Boundary terms in a cluster bound for the Hubbard model with exchange on the dimerized zigzag ladder at n = 5/4

Spin-½ electrons move on an infinite one-dimensional lattice with sites A and B in each cell. Each cell's bonds, with the far end's cell offset in brackets, are of three types:
  α (strong): A–B, with t = 1, J = 0.4
  β (weak): B–A(1), with t = 0.7, J = 0.2
  γ (second neighbours): A–A(1), B–B(1), with t = 0.5, J = 0.1
Each site has four bonds.

  H = Σ_bonds [−t T_ij + J S_i·S_j] + Σ_sites U d_i,

with T_ij = Σ_σ (c†_iσ c_jσ + h.c.), n_i = n_i↑ + n_i↓, d_i = n_i↑ n_i↓ and S_i the spin at i. Here U = 8. There are n = 5/4 electrons per site, or 5/2 per cell, and e is the ground-state energy per site.

Take the cluster A0 B0 A1 B1 A2 B2, with sites numbered 1 to 6 in that order. Sites are named by position, so B1 is site B of cell 1. Which equalities between the means of equivalent operators raise its lower bound on e most, starting from equal weights?

Bounds are rounded outwards (lower ones down, upper ones up). Gaps and percentages come from the printed numbers.

Averaging a ground state over the lattice's symmetries keeps its energy and gives equivalent terms equal means. All sites are equivalent. So if a cluster operator h has the same total coefficient, for each type of term, as one cell of H − μ Σ n_i, then 2e − 2.5μ = ⟨h⟩, which is at least the lowest level λ of h over all sectors of particle number and Sᶻ. Each bound has its own best μ, and a cluster's means refer to a mixture of the lowest states of h with the right density. The cluster has the bonds α 12 34 56, β 23 45, γ 13 24 35 46. Equal weights give
  h = −(1/3)(T_12 + T_34 + T_56) − 0.35(T_23 + T_45) − 0.25(T_13 + T_24 + T_35 + T_46) + (8/3)(d_1 + d_2 + d_3 + d_4 + d_5 + d_6) + (2/15)(S_1·S_2 + S_3·S_4 + S_5·S_6) + 0.1(S_2·S_3 + S_4·S_5) + 0.05(S_1·S_3 + S_2·S_4 + S_3·S_5 + S_4·S_6) − μ[(1/3)(n_1 + n_2 + n_3 + n_4 + n_5 + n_6)],
and e ≥ 1.3264 at μ ≈ 7.43. The largest sector has 400 states. Some of the means that should agree are (uncertified)
  d_1 0.238, d_2 0.262, d_3 0.285;
  T_12 0.751, T_34 0.543;
  S_1·S_2 −0.247, S_3·S_4 −0.099;
  T_13 0.400, T_24 0.503;
  S_1·S_3 −0.006, S_2·S_4 −0.068;
  n_1 1.230, n_2 1.246, n_3 1.275.

Upper bounds come from trial states. Uncorrelated sites, filled at random so as to minimize just the on-site terms, have energy 2. A Hartree–Fock state in a quadrupled cell (local spins up to 0.42, hardly any net spin, densities that differ by up to 0.23 on equivalent sites) gives e ≤ 1.4785. Matrix-product states of bond dimension 16, 40 and 100 give e ≤ 1.4015, 1.3961 and 1.3949. A gap is the distance from a lower bound to 1.3949, relative to the energy 2 − 1.3949 = 0.6051 gained over the uncorrelated sites.

If operators F and G are equivalent in the lattice, a multiple of F − G may be added to h, and the best one forces ⟨F⟩ = ⟨G⟩. Below, operators are averaged over the permutations generated by (1 6)(2 5)(3 4). We write X_ij = Σ_σ (c†_iσ c_jσ + h.c.) n_i,−σ. For the five types of operator whose means disagree most, among simple ones on up to three orbitals, imposing just the most violated relation gives
  n_3 T_12 − n_2 T_34, with mean 0.295: e ≥ 1.3320;
  n_3 T_56 − n_1 T_34, with mean 0.293: e ≥ 1.3309;
  T_12 − T_34, with mean 0.208: e ≥ 1.3309;
  n_1 S_3·S_4 − n_3 S_5·S_6, with mean 0.196: e ≥ 1.3296;
  n_2 S_3·S_4 − n_3 S_1·S_2, with mean 0.187: e ≥ 1.3292.
Each step below makes such trials and keeps the best, reoptimizing all coefficients. An arrow is a translation, and ~ another symmetry.
step | F | G | their sites | ⟨F⟩, ⟨G⟩ before | both after | lower bound | its rise as a share of the starting gap
1 | n_3 T_12 | n_2 T_34 | A1 A0 B0 ~ B0 A1 B1 | 0.878, 0.583 | 0.779 | 1.3320 | 8.2%
2 | S_3·S_4 | S_1·S_2 | A1 B1 → A0 B0 | −0.132, −0.238 | −0.205 | 1.3341 | 3.1%
3 | X_13 | X_35 | A0 A1 → A1 A2 | 0.458, 0.321 | 0.393 | 1.3397 | 8.2%
4 | n_2 S_1·S_3 | n_3 S_2·S_4 | B0 A0 A1 ~ A1 B0 B1 | 0.036, −0.088 | −0.036 | 1.3450 | 7.7%
5 | X_12 | X_34 | A0 B0 → A1 B1 | 0.601, 0.507 | 0.526 | 1.3478 | 4.1%
6 | n_1 d_4 | n_3 d_6 | A0 B1 → A1 B2 | 0.320, 0.275 | 0.308 | 1.3493 | 2.2%
7 | X_23 | X_32 | B0 A1 ~ A1 B0 | 0.416, 0.379 | 0.388 | 1.3525 | 4.7%
8 | n_3 T_24 | n_2 T_13 | A1 B0 B1 ~ B0 A0 A1 | 0.516, 0.471 | 0.489 | 1.3534 | 1.3%
9 | n_3 S_5·S_6 | n_1 S_3·S_4 | A1 A2 B2 → A0 A1 B1 | −0.197, −0.217 | −0.213 | 1.3553 | 2.8%

At step 9 the largest mismatch, 0.022 between n_1 T_34 and n_3 T_56, would have gained 0.0003, against 0.0019 for the one kept. Steps 1, 3, 4, 5, 6, 7, 8 and 9 bring in operators that h did not contain. Rounded to three decimals, the final certificate, at μ = 7.412, adds to h
  −0.05(n_3 T_12 − n_2 T_34) + 0.855(S_3·S_4 − S_1·S_2) + 0.237(X_13 − X_35) + 0.132(n_2 S_1·S_3 − n_3 S_2·S_4) + 0.267(X_12 − X_34) + 0.221(n_1 d_4 − n_3 d_6) + 0.286(X_23 − X_32) + 0.068(n_3 T_24 − n_2 T_13) + 0.361(n_3 S_5·S_6 − n_1 S_3·S_4).
With 0, 1, 2, … electrons the lowest levels are about 0.00, −3.43, −6.86, −9.54, −11.99, −13.96, −15.805, −15.819, −15.819, −15.60, −15.21, −14.51, −13.65. The proved minimum gives e ≥ [−15.8194 + 7.412 × 2.5]/2 = 1.3553.

Optimizing the weights of H's terms imposes 8 relations and gives 1.3519. Whole families, with P_ij = c†_i↑ c†_i↓ c_j↓ c_j↑ + h.c., Y_ij = Σ_σ (c†_iσ c_jσ + h.c.)(n_i,−σ − n_j,−σ)², S_ij = ½ c†_i σ c_j + h.c. (σ being the Pauli matrices) and R_kij = c†_k↑ c†_k↓ (c_i↓ c_j↑ + c_j↓ c_i↑) + h.c., add to that:
family | more relations | lower bound | share of that gap closed
+ d_k S_i·S_j | 6 | 1.3571 | 12%
+ n_k S_i·S_j | 6 | 1.3568 | 11%
+ S_k·S_ij | 6 | 1.3563 | 10%
+ X_ij | 6 | 1.3542 | 5.3%
+ d_k T_ij | 6 | 1.3539 | 4.7%
+ n_k T_ij | 6 | 1.3536 | 4.0%
+ R_kij | 6 | 1.3533 | 3.3%
+ Y_ij | 2 | 1.3527 | 1.9%
+ n_i d_j | 6 | 1.3527 | 1.9%
+ P_ij | 2 | 1.3523 | 0.9%
+ n_k n_i n_j | 2 | 1.3521 | 0.5%
+ n_i n_j | 2 | 1.3521 | 0.5%
+ d_i d_j | 2 | 1.3520 | 0.2%
+ the families on up to two orbitals together | 20 | 1.3547 | 6.5%
+ the families on up to three orbitals together | 58 | 1.3644 | 29%
The first eight families' largest mismatches at the optimized weights are d_3 S_5·S_6 −0.067 against d_1 S_3·S_4 −0.090; n_3 S_5·S_6 −0.207 against n_1 S_3·S_4 −0.230; S_2·S_34 −0.050 against S_3·S_12 −0.082; X_31 0.378 against X_24 0.354; d_3 T_24 0.029 against d_2 T_13 0.008; n_3 T_24 0.489 against n_2 T_13 0.468; R_214 0.092 against R_314 0.070; Y_24 0.170 against Y_13 0.144.
The last row took 4 s from a warm start, and the nine chosen relations reach 76% of its gain over their starting point.

The gap 0.0305 of the best bound splits among the terms of H by the difference of their uncertified means:
term | coefficient per site | mean in the bound | in the best trial state | part of the gap
d_i | 8 | 0.26199 | 0.26130 | −0.0055
T_ij on α bonds | −0.5 | 0.65588 | 0.74384 | −0.0440
S_i·S_j on α bonds | 0.2 | −0.12092 | −0.21898 | −0.0196
T_ij on β bonds | −0.35 | 0.41314 | 0.30891 | 0.0365
S_i·S_j on β bonds | 0.1 | 0.04316 | 0.04335 | 0.00002
T_ij on γ bonds | −0.5 | 0.45150 | 0.34858 | 0.0515
S_i·S_j on γ bonds | 0.1 | −0.13304 | −0.01718 | 0.0116

Result: 1.3644 ≤ e ≤ 1.3949, a gap of 5.0%. The lower bound comes from adding the families on up to three orbitals together, by a separate certificate that is not shown. The best mean-field energy found, 1.4785, is too high by 0.0836 to 0.1141.